Quantum Max Cut on a graph with 7 vertices and 16 edges

On 7 qubits, hᵢⱼ = (1 − SWAPᵢⱼ)/2 projects on a singlet. Bound the top eigenvalue λ of Σ hᵢⱼ over the 16 edges 1–2, 1–4, 1–6, 1–7, 2–3, 2–4, 2–5, 2–7, 3–4, 3–6, 3–7, 4–5, 4–6, 5–6, 5–7, 6–7.

Bounds are rounded outwards (lower ones down, upper ones up). Percentages come from the printed bounds, and the share of λ that the matching achieves is rounded down.

Any state's score bounds λ from below. A maximum cut, {1,3,5} | {2,4,6,7}, misses 2–4, 2–7, 4–6, 6–7, and scores 12/2 as a product state. Singlets on the matching 1–7, 2–5, 3–4 leave 1/4 on the other edges, and score 3 + 13/4 = 6.25.

From above, a star of d edges has Σh ≤ (d+1)/2, so the positive parts of 2⟨h⟩ − 1 form a fractional matching. Its dual, yᵢ + yⱼ ≥ 1 with y = 1/2 on every vertex, gives λ ≤ (16 + 3.5)/2 = 9.75.

Squares of Hermitian operators are nonnegative, and expand by h² = h and {hᵢⱼ, hᵢₖ} = (hᵢⱼ + hᵢₖ − hⱼₖ)/2. Images are under the 48 symmetries generated by (4 7), (3 5), (2 4)(6 7) and (1 3).
  (9 − 4(h₁₂ + h₁₄ + h₁₆ + h₁₇))² = 81 − 32(h₁₂ + h₁₄ + h₁₆ + h₁₇) − 8(h₂₄ + h₂₆ + h₂₇ + h₄₆ + h₄₇ + h₆₇), weight 1, 3 images
  (9 − 4(h₁₂ + h₂₃ + h₂₄ + h₂₅ + h₂₇))² = 81 − 24(h₁₂ + h₂₃ + h₂₄ + h₂₅ + h₂₇) − 8(h₁₃ + h₁₄ + h₁₅ + h₁₇ + h₃₄ + h₃₅ + h₃₇ + h₄₅ + h₄₇ + h₅₇), weight 1, 4 images
The weighted sum is ≥ 0, with constant 3×81 + 4×81 = 567. Dropping non-edges, each coefficient of −h should reach 72:
  12 edges like 1–2: 32 + 24 + 2×8 = 72
  2–4, 2–7, 4–6, 6–7: 3×8 + 2×24 = 72
So λ ≤ 567/72 = 7.875.

Diagonalization certifies 7.49999 ≤ λ ≤ 7.50001. Measured from the lower end, the stars are 30% off and these squares 5.0%. At level k of a hierarchy, a semidefinite program finds the best sum of squares of degree-k polynomials in Paulis or swaps:
  Pauli level 1 (4 moments): λ ≤ 10.3751, 38% off
  swap level 1 (13 moments): λ ≤ 7.7143, 2.9% off
  Pauli level 2 (13 moments): λ ≤ 7.7098, 2.8% off
  swap level 2 (20 moments, 0.2 s): λ ≤ 7.50001, <0.001% off

Uncertified ⟨h⟩ at swap level 1 (in brackets, one of several top eigenstates, symmetrized), for one edge of each symmetry class: 0.53 (0.49) on 1–2, 0.33 (0.42) on 2–4. The relaxation puts 7.714 on the 21 pairs within {1…7}, where a total spin ≥ 1/2 allows (7 − 1)(7 + 3)/8 = 7.5. That constraint alone gives 7.50001, closing over 99% of the gap.

Total spin 7/2 scores 0. For each lower total spin S, the top eigenvalue, and its bound from swap level 1 with ⟨hS²⟩ = S(S+1)⟨h⟩ imposed:
  S = 5/2, irrep [6,1], dimension 7 − 1 = 6: 3.5; bound 3.501
  S = 3/2, irrep [5,2], dimension 21 − 7 = 14: 6; bound 6.001
  S = 1/2, irrep [4,3], dimension 35 − 21 = 14: 7.5; bound 7.501
Only S = 1/2 has a bound reaching λ.

By the printed squares alone, the matching achieves 6.25/7.875 ≥ 79.3% of λ.